The three lowest ¹P° levels of Li⁺, with all forces screened at κ = 0.03

Two electrons move in continuous space around a fixed nucleus of charge 3. In atomic units,
H = p₁²/2 + p₂²/2 − 3exp(−0.03r₁)/r₁ − 3exp(−0.03r₂)/r₂ + exp(−0.03r₁₂)/r₁₂.
The ¹P° sector has L = 1, odd parity and symmetry in the positions of 1 and 2. Its continuum starts at E∞, the screened 1s energy of Li²⁺. Enclose its lowest levels E₁ ≤ E₂ ≤ E₃, relative to the binding energies Bₖ = E∞ − Eₖ, taking the bound on E₄ from a homotopy.

Bounds and the final ranges are rounded outwards (lower ends down, upper ends up), but Ritz values along the path to the nearest. Gaps, shortfalls and margins come from the printed numbers, unless stated otherwise.

The start. Dropping exp(−0.03r₁₂)/r₁₂ leaves H(0), two electrons in −3exp(−0.03r)/r. Counting nodes in interval arithmetic gives −4.41067057 ≤ E∞ ≤ −4.41067056. Every other orbital lies above −1.1, and twice that exceeds E∞, so below E∞ one electron stays in 1s. Screening raises a level by between 0 and 0.09:
orbital | Coulomb | screened ≥ | Coulomb + 0.09
2p | −1.125000 | −1.037210 | −1.035000
3p | −0.500000 | −0.415379 | −0.410000
4p | −0.281250 | −0.200824 | −0.191250
5p | −0.180000 | −0.104603 | −0.090000
6p | −0.125000 | −0.055276 | −0.035000
7p | −0.091837 | −0.028265 | −0.001837
8p | −0.070313 | −0.013212 | 0.019687
Adding E∞, the lowest ¹P° levels of H(0) are at least −5.44789 (1s2p), −4.82605 (1s3p), −4.61150 (1s4p), −4.51528 (1s5p), −4.46595 (1s6p), −4.43894 (1s7p) and −4.42389 (1s8p).

The homotopy. H(t) = H(0) + t exp(−0.03r₁₂)/r₁₂ increases with t, so a lower bound on a level holds for all later t. Each step picks a t at which level j is still under the known bound ρ on level j + 1, and bounds level j by Temple's inequality, Eⱼ ≥ ⟨H⟩ − σ²/(ρ − ⟨H⟩), for a function of 147 terms with variance σ². It starts from H(0)'s level 7, and rounds each bound down:
t | known | ⟨H(t)⟩ | σ² | new
0.515 | E₇ ≥ −4.42389 | −4.424560 | 4.50e-7 | E₆ ≥ −4.42524
0.955 | E₆ ≥ −4.42524 | −4.426305 | 1.11e-6 | E₅ ≥ −4.42735
1 | E₅ ≥ −4.42735 | −4.444179 | 2.64e-6 | E₄ ≥ −4.44434
So the index falls from 7 to 4, and that level's Ritz value at t = 1 is −4.44420.

The lowest Ritz values along the path, in the homotopy's space of 147 terms:
t | E₁ | E₂ | E₃ | E₄ | E₅
0 | −5.44788 | −4.82605 | −4.61149 | −4.51527 | −4.46595
0.25 | −5.27016 | −4.75232 | −4.57349 | −4.49364 | −4.45311
0.5 | −5.11122 | −4.68616 | −4.53961 | −4.47460 | −4.44202
0.75 | −4.97019 | −4.62749 | −4.50984 | −4.45813 | −4.43268
1 | −4.84622 | −4.57619 | −4.48413 | −4.44420 | −4.42506

Temple and Lehmann. Take the bound on E₄ as ρ = −4.44434. No level lies between E₃ and ρ, so (H − E₃)(H + 4.44434) ≥ 0. Any ψ with ⟨H⟩ < −4.44434 and variance σ² then gives E₃ ≥ ⟨H⟩ − σ²/(−4.44434 − ⟨H⟩). Temple's bound uses the third Rayleigh–Ritz function, and Lehmann's the function that maximizes the right-hand side, among
ψ = [w₂P(Ω) + w₁P(Ω − 2)] exp(−3r₁ − 0.38r₂) + w₂P(Ω − 2) exp(−4.5r₁ − 4.5r₂) + (1 ↔ 2),
where wⱼ = xⱼ + iyⱼ, and each P(n) is any polynomial of degree n in r₁, r₂, r₁₂ (absent for n < 0). The table gives the Ritz upper bound, that function's variance, the two lower bounds, and the gap from Lehmann to Ritz.
Ω | terms | Ritz | σ² | Temple | Lehmann | gap/B₃ | seconds
1 | 4 | −0.076 | 6.93 | – | – | – | 0.05
2 | 12 | −4.475 | 0.00274 | −4.565 | −4.504 | 0.39 | 0.2
3 | 28 | −4.4819 | 0.00406 | −4.59 | −4.4878 | 0.080 | 0.3
4 | 55 | −4.48381 | 0.00226 | −4.542 | −4.48455 | 0.010 | 0.8
5 | 96 | −4.48408 | 7.68e-4 | −4.504 | −4.48448 | 0.0054 | 2
6 | 154 | −4.48412 | 2.15e-4 | −4.4896 | −4.48438 | 0.0035 | 5
Up to Ω = 1 the Ritz value exceeds −4.44434, so no lower bound is given. Interval arithmetic certifies −4.48438 ≤ E₃ ≤ −4.48412, and the upper bound gives the scale B₃ ≈ 0.07345.

A certificate of 10 terms:
ψ = (1 − 1.4r₂ − 0.018r₁₂ + 0.41r₂² + 0.0057r₂r₁₂ − 0.029r₂³ − 0.00039r₂²r₁₂) w₂ exp(−3r₁ − 0.38r₂) + (−4.3r₂ − 3.2r₁ + 0.79r₁₂) w₂ exp(−4.5r₁ − 4.5r₂) + (1 ↔ 2)
has ⟨H⟩ ≈ −4.46235 and σ² ≈ 4.66e-4. Subtracting 4.66e-4/0.01801 gives E₃ ≥ −4.4883, which is 0.057 B₃ short of the upper bound. Refitting without each term in turn, with unrounded coefficients, multiplies the shortfall by 1.1, 1.4, 1.0, 2.1, 1.0, 3.9, 1.0, 1.1, 1.1, 1.0.

What mattered for E₃. With the space at Ω = 5 restricted in one way at a time, the unrounded bounds lie this far from the unrounded Ritz value at Ω = 6, in units of B₃:
restriction | terms | Ritz above | Lehmann below
full space | 96 | 4.6e-4 | 0.0049
without exp(−4.5r₁ − 4.5r₂) | 76 | 0.0021 | 0.0056
no r₁₂ in P | 41 | 0.0049 | 0.0063
even powers of r₁₂ in P | 60 | 0.0019 | 0.0054
P linear in r₁₂ | 68 | 5.6e-4 | 0.0050
P quadratic in r₁₂ | 84 | 4.7e-4 | 0.0049
only the factor w₂ | 76 | 6.0e-4 | 0.0049

Level 2. The lower bound on E₃, rounded down, now serves as ρ = −4.4844, with
ψ = [w₂P(Ω) + w₁P(Ω − 2)] exp(−3r₁ − 1.1r₂) + w₂P(Ω − 2) exp(−4.5r₁ − 4.5r₂) + (1 ↔ 2).
Ω | terms | Ritz | σ² | Temple | Lehmann | gap/B₂ | seconds
1 | 4 | −4.33 | 0.402 | – | – | – | 0.06
2 | 12 | −4.54 | 0.0791 | −6.0 | −4.84 | 1.8 | 0.2
3 | 28 | −4.569 | 0.0249 | −4.87 | −4.601 | 0.19 | 0.4
4 | 55 | −4.5751 | 0.00556 | −4.637 | −4.5784 | 0.020 | 0.8
5 | 96 | −4.57605 | 0.00105 | −4.588 | −4.57641 | 0.0022 | 2
6 | 154 | −4.576172 | 1.43e-4 | −4.5778 | −4.576204 | 1.9e-4 | 4
Up to Ω = 1 the Ritz value exceeds −4.4844, so no lower bound is given. So −4.576204 ≤ E₂ ≤ −4.576172, and the upper bound gives the scale B₂ ≈ 0.1655.

A certificate of 9 terms:
ψ = (1 − 0.39r₂ + 0.26r₁₂ + 0.29r₂² − 0.054r₁r₂ + 0.055r₁r₁₂ − 0.078r₁₂² − 0.11r₂³ + 0.0096r₂r₁₂²) w₂ exp(−3r₁ − 1.1r₂) + (1 ↔ 2)
has ⟨H⟩ ≈ −4.5671 and σ² ≈ 0.00551. Subtracting 0.00551/0.0827 gives E₂ ≥ −4.634, which is 0.35 B₂ short of the upper bound. Refitted without each term in turn, the shortfall grows by factors of 3.2, 1.5, 2.2, 1.9, 1.2, 1.2, 1.7, 4.8, 1.3.

Uncertified moments of three trial functions for E₂, where a cusp is the mean logarithmic slope of ψ at contact:
function | Ritz, Ω = 2 | Lehmann, Ω = 2 | Ritz, Ω = 6
⟨r₁⟩ = ⟨r₂⟩ | 2.546 | 2.590 | 3.437
⟨r₁₂⟩ | 4.623 | 4.707 | 6.397
⟨1/r₁₂⟩ | 0.3121 | 0.2326 | 0.2182
cusp in r₁ (Kato's value: −3) | −3.021 | −3.002 | −2.999

Level 1. The lower bound on E₂, rounded down, now serves as ρ = −4.577, with
ψ = [w₂P(Ω) + w₁P(Ω − 2)] exp(−3r₁ − 1.7r₂) + w₂P(Ω − 2) exp(−4.5r₁ − 4.5r₂) + (1 ↔ 2).
Ω | terms | Ritz | σ² | Temple | Lehmann | gap/B₁ | seconds
0 | 1 | −4.56 | 0.755 | – | – | – | 0.03
1 | 4 | −4.804 | 0.119 | −5.33 | −5.13 | 0.75 | 0.06
2 | 12 | −4.840 | 0.0311 | −4.96 | −4.859 | 0.044 | 0.2
3 | 28 | −4.8456 | 0.00564 | −4.867 | −4.8478 | 0.0051 | 0.4
4 | 55 | −4.84618 | 6.45e-4 | −4.8486 | −4.84639 | 4.8e-4 | 0.9
5 | 96 | −4.846222 | 6.18e-5 | −4.84646 | −4.846244 | 5.1e-5 | 2
6 | 154 | −4.8462253 | 4.74e-6 | −4.846243 | −4.8462272 | 4.4e-6 | 4
Up to Ω = 0 the Ritz value exceeds −4.577, so no lower bound is given. At Ω = 2, by the unrounded values, Lehmann gives up about 0.0050 in ⟨H⟩ to cut σ² from 0.0311 to 0.00578. So −4.8462272 ≤ E₁ ≤ −4.8462253, and the upper bound gives the scale B₁ ≈ 0.4356.

A certificate of 8 terms:
ψ = (1 + 0.74r₂ + 0.46r₁₂ − 0.25r₁r₂ + 0.25r₁r₁₂ − 0.15r₁₂² + 0.23r₂³ + 0.02r₁₂³) w₂ exp(−3r₁ − 1.7r₂) + (1 ↔ 2)
has ⟨H⟩ ≈ −4.84462 and σ² ≈ 0.003018. Subtracting 0.003018/0.26762 gives E₁ ≥ −4.8559, which is 0.022 B₁ short of the upper bound. Refitted without each term in turn, the shortfall grows by factors of 18, 6.2, 4.7, 2.7, 2.7, 1.9, 18, 1.3.

Where the slack in E₁ is. By quadrature, each range of the larger distance holds these shares of the Ritz function's probability and variance:
max(r₁, r₂) | probability at Ω = 5 | σ² at Ω = 2 | σ² at Ω = 5
below 0.2 | < 0.1% | 12.5% | 34.6%
0.2 to 0.7 | 1.0% | 55.1% | 22.1%
0.7 to 3 | 68.9% | 25.9% | 21.5%
3 to 6 | 29.2% | 6.0% | 15.3%
above 6 | 0.9% | 0.5% | 6.5%

What the starting level buys:
start at t = 0 | steps in t | E₄ ≥ | margin over E₃'s upper bound, in B₃
E₄ ≥ −4.51528 | none | −4.51528 | too low
E₅ ≥ −4.46595 | 0.605 | −4.46874 | 0.21
E₆ ≥ −4.43894 | 0.55, 1 | −4.4449 | 0.53
E₇ ≥ −4.42389 | 0.515, 0.955, 1 | −4.44434 | 0.54

What follows. One unit of energy is about 27.211 eV, and the approximate values come from the lower ends. The last 2 columns show how far each lower bound falls short of the best upper one, divided by that level's scale.
k | Bₖ | ≈ Bₖ in eV | H(0) | Lehmann
1 | 0.4355547 to 0.4355567 | 11.9 | 1.4 | 4.4e-6
2 | 0.165501 to 0.165534 | 4.50 | 1.5 | 1.9e-4
3 | 0.07344 to 0.07371 | 2.00 | 1.7 | 0.0035
The fourth ¹P° level is bound by at most 0.034.